Local energies for a lattice exciton on an open chain of four sites

The bonds ⟨ij⟩ are 1–2, 2–3, 3–4. An electron hops with amplitude −t and a hole with −t′. They have energy U on the same site and V on bonded sites. Enclose the lowest eigenvalue E₀ for
  (a) t = 1; t′ = 1; U = −8; V = 0
  (b) t = 2; t′ = 1 on 2–3 and 2 elsewhere; U = −2; V = −1
  (c) t = 3; t′ = 4 on 2–3 and 3 elsewhere; U = −12; V = −2

Bounds are rounded outwards (lower ones down, upper ones up). Percentages come from the rounded numbers as printed.

(a) Let ψ depend on the particles' sites, in the order named. No off-diagonal element is positive, so by Perron–Frobenius some ground state is nonnegative and has every symmetry. Up to the site permutation (1 4)(2 3), the amplitudes (with their weights) are ψ₁ on [1,1] (2), ψ₂ on [1,2] (2), ψ₃ on [1,3] (2), ψ₄ on [1,4] (2), ψ₅ on [2,1] (2), ψ₆ on [2,2] (2), ψ₇ on [2,3] (2), ψ₈ on [2,4] (2). The weight w counts the configurations that share an amplitude. H is symmetric for the squared norm Σ wψ², and ⟨H⟩ = Σ wψ(Hψ)/Σ wψ². On the amplitudes, H acts as
  (Hψ)₁ = −8ψ₁ − ψ₂ − ψ₅
  (Hψ)₂ = −ψ₁ − ψ₃ − ψ₆
  (Hψ)₃ = −ψ₂ − ψ₄ − ψ₇
  (Hψ)₄ = −ψ₃ − ψ₈
  (Hψ)₅ = −ψ₁ − ψ₆ − ψ₈
  (Hψ)₆ = −ψ₂ − ψ₅ − 8ψ₆ − 2ψ₇
  (Hψ)₇ = −ψ₃ − 2ψ₆ − ψ₈
  (Hψ)₈ = −ψ₄ − ψ₅ − ψ₇
The row sums are −10, −3, −3, −2, −3, −12, −4, −3, so E₀ ≥ −12 (Gershgorin).

For any positive ψ, the lowest level is a weighted average of the entry-by-entry ratios Hψ/ψ, as the overlap of ψ with that nonnegative ground state shows. So the least ratio is a lower bound (Barta), while ⟨H⟩ is an upper bound. ψ = (2, 1, 1, 1, 1, 6, 2, 1) gives Hψ = (−18, −9, −4, −2, −9, −54, −14, −4), with ratios −9, −9, −4, −2, −9, −9, −7, −4. The least gives E₀ ≥ −9, and ⟨H⟩ = (−72 − 18 − 8 − 4 − 18 − 648 − 56 − 8)/(8 + 2 + 2 + 2 + 2 + 72 + 8 + 2) = −416/49 ≤ −8.4897.

ψ = (7, 3, 1, 1, 3, 16, 4, 1) gives Hψ = (−62, −24, −8, −2, −24, −142, −34, −8), with ratios of about −8.86, −8, −8, −2, −8, −8.875, −8.5, −8. The least gives E₀ ≥ −71/8 = −8.875, and ⟨H⟩ = (−868 − 144 − 16 − 4 − 144 − 4544 − 272 − 16)/(98 + 18 + 2 + 2 + 18 + 512 + 32 + 2) = −1502/171 ≤ −8.7836.

Hence −8.875 ≤ E₀ ≤ −8.7836, a gap of 12% of the trial energy's depth below the best unsymmetrized configuration (at −8). Numerically (uncertified) E₀ ≈ −8.8065, so the lower bound has 75% of the slack.

(b) Now
  (Hψ)₁ = −2ψ₁ − 2ψ₂ − 2ψ₅
  (Hψ)₂ = −2ψ₁ − ψ₂ − ψ₃ − 2ψ₆
  (Hψ)₃ = −ψ₂ − 2ψ₄ − 2ψ₇
  (Hψ)₄ = −2ψ₃ − 2ψ₈
  (Hψ)₅ = −2ψ₁ − ψ₅ − 2ψ₆ − 2ψ₈
  (Hψ)₆ = −2ψ₂ − 2ψ₅ − 2ψ₆ − 3ψ₇
  (Hψ)₇ = −2ψ₃ − 3ψ₆ − ψ₇ − 2ψ₈
  (Hψ)₈ = −2ψ₄ − 2ψ₅ − 2ψ₇
The row sums are −6, −6, −5, −4, −7, −9, −8, −6, so E₀ ≥ −9.

ψ = (3, 4, 3, 2, 4, 6, 5, 3) gives Hψ = (−22, −25, −18, −12, −28, −43, −35, −22), with ratios of about −7.33, −6.25, −6, −6, −7, −7.17, −7, −7.33. The least gives E₀ ≥ −22/3 ≥ −7.3334, and ⟨H⟩ = (−132 − 200 − 108 − 48 − 224 − 516 − 350 − 132)/(18 + 32 + 18 + 8 + 32 + 72 + 50 + 18) = −855/124 ≤ −6.8951.

ψ = (10, 11, 8, 6, 13, 19, 16, 10) gives Hψ = (−68, −77, −55, −36, −91, −134, −109, −70), with ratios of about −6.8, −7, −6.875, −6, −7, −7.05, −6.81, −7. The least gives E₀ ≥ −134/19 ≥ −7.0527, and ⟨H⟩ = (−1360 − 1694 − 880 − 432 − 2366 − 5092 − 3488 − 1400)/(200 + 242 + 128 + 72 + 338 + 722 + 512 + 200) = −8356/1207 ≤ −6.9229.

Hence −7.0527 ≤ E₀ ≤ −6.9229, a gap of 2.6% of the trial energy's depth below the best unsymmetrized configuration (at −2). Numerically E₀ ≈ −6.9292, so the lower bound has 95% of the slack.

(c) Now
  (Hψ)₁ = −12ψ₁ − 3ψ₂ − 3ψ₅
  (Hψ)₂ = −3ψ₁ − 2ψ₂ − 4ψ₃ − 3ψ₆
  (Hψ)₃ = −4ψ₂ − 3ψ₄ − 3ψ₇
  (Hψ)₄ = −3ψ₃ − 3ψ₈
  (Hψ)₅ = −3ψ₁ − 2ψ₅ − 3ψ₆ − 3ψ₈
  (Hψ)₆ = −3ψ₂ − 3ψ₅ − 12ψ₆ − 7ψ₇
  (Hψ)₇ = −3ψ₃ − 7ψ₆ − 2ψ₇ − 3ψ₈
  (Hψ)₈ = −3ψ₄ − 3ψ₅ − 3ψ₇
The row sums are −18, −12, −10, −6, −11, −25, −15, −9, so E₀ ≥ −25.

ψ = (2, 2, 2, 1, 2, 5, 3, 1) gives Hψ = (−36, −33, −20, −9, −28, −93, −50, −18), with ratios of about −18, −16.5, −10, −9, −14, −18.6, −16.67, −18. The least gives E₀ ≥ −93/5 = −18.6, and ⟨H⟩ = (−144 − 132 − 80 − 18 − 112 − 930 − 300 − 36)/(8 + 8 + 8 + 2 + 8 + 50 + 18 + 2) = −219/13 ≤ −16.8461.

ψ = (6, 6, 4, 2, 5, 17, 9, 3) gives Hψ = (−105, −97, −57, −21, −88, −300, −158, −48), with ratios of about −17.5, −16.17, −14.25, −10.5, −17.6, −17.65, −17.56, −16. The least gives E₀ ≥ −300/17 ≥ −17.6471, and ⟨H⟩ = (−1260 − 1164 − 456 − 84 − 880 − 10200 − 2844 − 288)/(72 + 72 + 32 + 8 + 50 + 578 + 162 + 18) = −2147/124 ≤ −17.3145.

Hence −17.6471 ≤ E₀ ≤ −17.3145, a gap of 6.3% of the trial energy's depth below the best unsymmetrized configuration (at −12). Numerically E₀ ≈ −17.3884, so the lower bound has 78% of the slack.